Bounds on the magnetization of the ionic Hubbard model on the sawtooth chain at n = 1

Spin-½ electrons move on an infinite one-dimensional lattice with sites A and B in each cell. Each cell's bonds, with the far end's cell offset in brackets, are of two types:
  α (base): A–A(1)
  β (teeth): A–B, B–A(1)
Coordination numbers are 4 for A, and 2 for B.

  H = −Σ_bonds t T_ij + Σ_sites [U d_i + ε n_i],

with T_ij = Σ_σ (c†_iσ c_jσ + h.c.), n_i = n_i↑ + n_i↓ and d_i = n_i↑ n_i↓. Here t = 1 and U = 10; ε = 0.5 on A; ε = −0.5 on B. There is n = 1 electron per site. Let m be twice the total Sᶻ per site, and e(m) the lowest energy per site at that m. How large can m be in a ground state, with and without a field term −b m?

Bounds are rounded outwards (lower ones down, upper ones up), the lines' intercepts down and trial values Φ up. Percentages come from the printed numbers, and the percentage of saturation is rounded up.

Lower bounds come from Anderson's argument. In a symmetry-averaged state equivalent terms have equal means, so one cell of H − μ Σ n_i − 2bSᶻ has the same mean as any cluster operator h with the same total coefficient for each type of term. That mean is at least the lowest level of h over all particle numbers. The coefficients are optimized on the sites A0 B0 A1 B1, and then on A0 B0 A1 B1 A2 B2 A3, there with T_ij and S_i·S_j allowed on further pairs (S_i the spin at i), in 4 s a point. Sites are named by position, so B1 is site B of cell 1. Upper bounds are from matrix-product states of bond dimension up to 56. The gap between the two is given relative to the energy 0.2948 that the lowest trial state gains over uncorrelated sites, filled at random so as to minimize just the on-site terms. These have energy 0.

At m = 1/4, with sites numbered from 1 as listed, the coefficients on four sites, at μ = 4.03 and b = 0.01, round to
  h = −T_13 − 0.85 T_12 − 0.95 T_23 − 0.2 T_34 + 4.07 d_1 + 5.93 d_3 + 10.01 d_2 − 0.01 d_4 − 1.35 n_1 − 2.18 n_3 − 4.53 n_2 + 0.01 Sᶻ_1 − 0.03 Sᶻ_3 − 0.01 Sᶻ_2 − 0.01 Sᶻ_4.
With 0, 1, 2, … electrons the lowest levels are about 0.00, −5.22, −8.40, −9.008, −9.008, −9.005, −6.38, −2.08, 3.88. The proved minimum gives e ≥ [−9.0081 + 4.03 × 2 + 0.01 × 0.5]/2 ≥ −0.4716. A separate certificate, not shown, has less rounded coefficients, and its own minimum over all particle numbers gives −0.4706.

At m = 3/4, the coefficients on four sites, at μ = 2.887 and b = 0.923, round to
  h = −T_13 − 0.914 T_12 − 0.947 T_23 − 0.139 T_34 + 4.331 d_1 + 5.669 d_3 + 11.256 d_2 − 1.256 d_4 − 0.885 n_1 − 1.502 n_3 − 4.01 n_2 + 0.623 n_4 − 0.909 Sᶻ_1 − 0.937 Sᶻ_3 − 0.569 Sᶻ_2 − 1.277 Sᶻ_4.
The levels are about 0.00, −5.03, −7.32, −7.621, −7.620, −7.619, −4.77, 0.54, 8.45. The proved minimum gives e ≥ [−7.6206 + 2.887 × 2 + 0.923 × 1.5]/2 ≥ −0.2311. A separate certificate with less rounded coefficients gives −0.2308.

The table's other lower bounds, including all those on 7 sites, come from separate certificates that are not shown. Unless stated otherwise, what follows uses the better lower bound in each row. Full polarization is m = 1. Each certificate holds at every m, as a line of slope b below e(m).
m | lower bound, 4 sites | lower bound, 7 sites | upper bound | gap | the better bound's line
0 | −0.4726 | −0.3045 | −0.2948 | 3.3% | −0.3045
1/4 | −0.4706 | −0.2953 | −0.2810 | 4.9% | −0.3096 + 0.057m
1/3 | −0.4694 | −0.2894 | −0.2734 | 5.4% | −0.3178 + 0.085m
1/2 | −0.4614 | −0.2667 | −0.2479 | 6.4% | −0.4277 + 0.322m
2/3 | −0.3077 | −0.1969 | −0.1849 | 4.1% | −0.5243 + 0.491m
3/4 | −0.2308 | −0.1538 | −0.1434 | 3.5% | −0.6151 + 0.615m
The fully polarized state is a single product state, with e(1) = 0 exactly.

Without a field, no line may lie above a trial energy at the ground state's m. Here the state with m = 0 reaches −0.2948, so m ≤ (−0.2948 + 0.3096)/0.057 ≤ 0.26. That is 26% of saturation at most. By convexity and spin reversal e(0) is the minimum, so full polarization costs at least 0.0000 + 0.2948 = 0.2948 and at most 0.0000 + 0.3045 = 0.3045 per site. To beat the state with m = 3/4, saturation needs b ≥ (0.0000 + 0.1434)/0.25 ≥ 0.573.

In a field, m minimizes e − bm. A line a + sm and a trial value Φ of e − bm then require a + (s − b)m ≤ Φ.
  At b = 0.1 the state with m = 1/3 reaches −0.3067, so m ≥ (−0.3067 + 0.3045)/(0 − 0.1) ≥ 0.02 and m ≤ (−0.3067 + 0.4277)/(0.322 − 0.1) ≤ 0.55.
  At b = 0.2 the state with m = 1/2 reaches −0.3479, so m ≥ (−0.3479 + 0.3096)/(0.057 − 0.2) ≥ 0.26 and m ≤ (−0.3479 + 0.5243)/(0.491 − 0.2) ≤ 0.61.
  At b = 0.4 the state with m = 2/3 reaches −0.4515, so m ≥ (−0.4515 + 0.3178)/(0.085 − 0.4) ≥ 0.42 and m ≤ (−0.4515 + 0.6151)/(0.615 − 0.4) ≤ 0.77.
  At b = 0.5 the state with m = 3/4 reaches −0.5184, so m ≥ (−0.5184 + 0.4277)/(0.322 − 0.5) ≥ 0.50 and m ≤ (−0.5184 + 0.6151)/(0.615 − 0.5) ≤ 0.85.

Convexity also brackets the field that holds a given m between chords (lower limits under 0.01 are left out):
  m = 1/4: b ≤ (−0.2479 + 0.2953)/0.25 ≤ 0.19
  m = 1/3: b ≥ (−0.2894 + 0.2948)/(1/3) ≥ 0.01 and b ≤ (−0.2479 + 0.2894)/(1/6) ≤ 0.25
  m = 1/2: b ≥ (−0.2667 + 0.2810)/0.25 ≥ 0.05 and b ≤ (−0.1849 + 0.2667)/(1/6) ≤ 0.50
  m = 2/3: b ≥ (−0.1969 + 0.2479)/(1/6) ≥ 0.30 and b ≤ (0.0000 + 0.1969)/(1/3) ≤ 0.60
  m = 3/4: b ≥ (−0.1538 + 0.2479)/0.25 ≥ 0.37 and b ≤ (0.0000 + 0.1538)/0.25 ≤ 0.62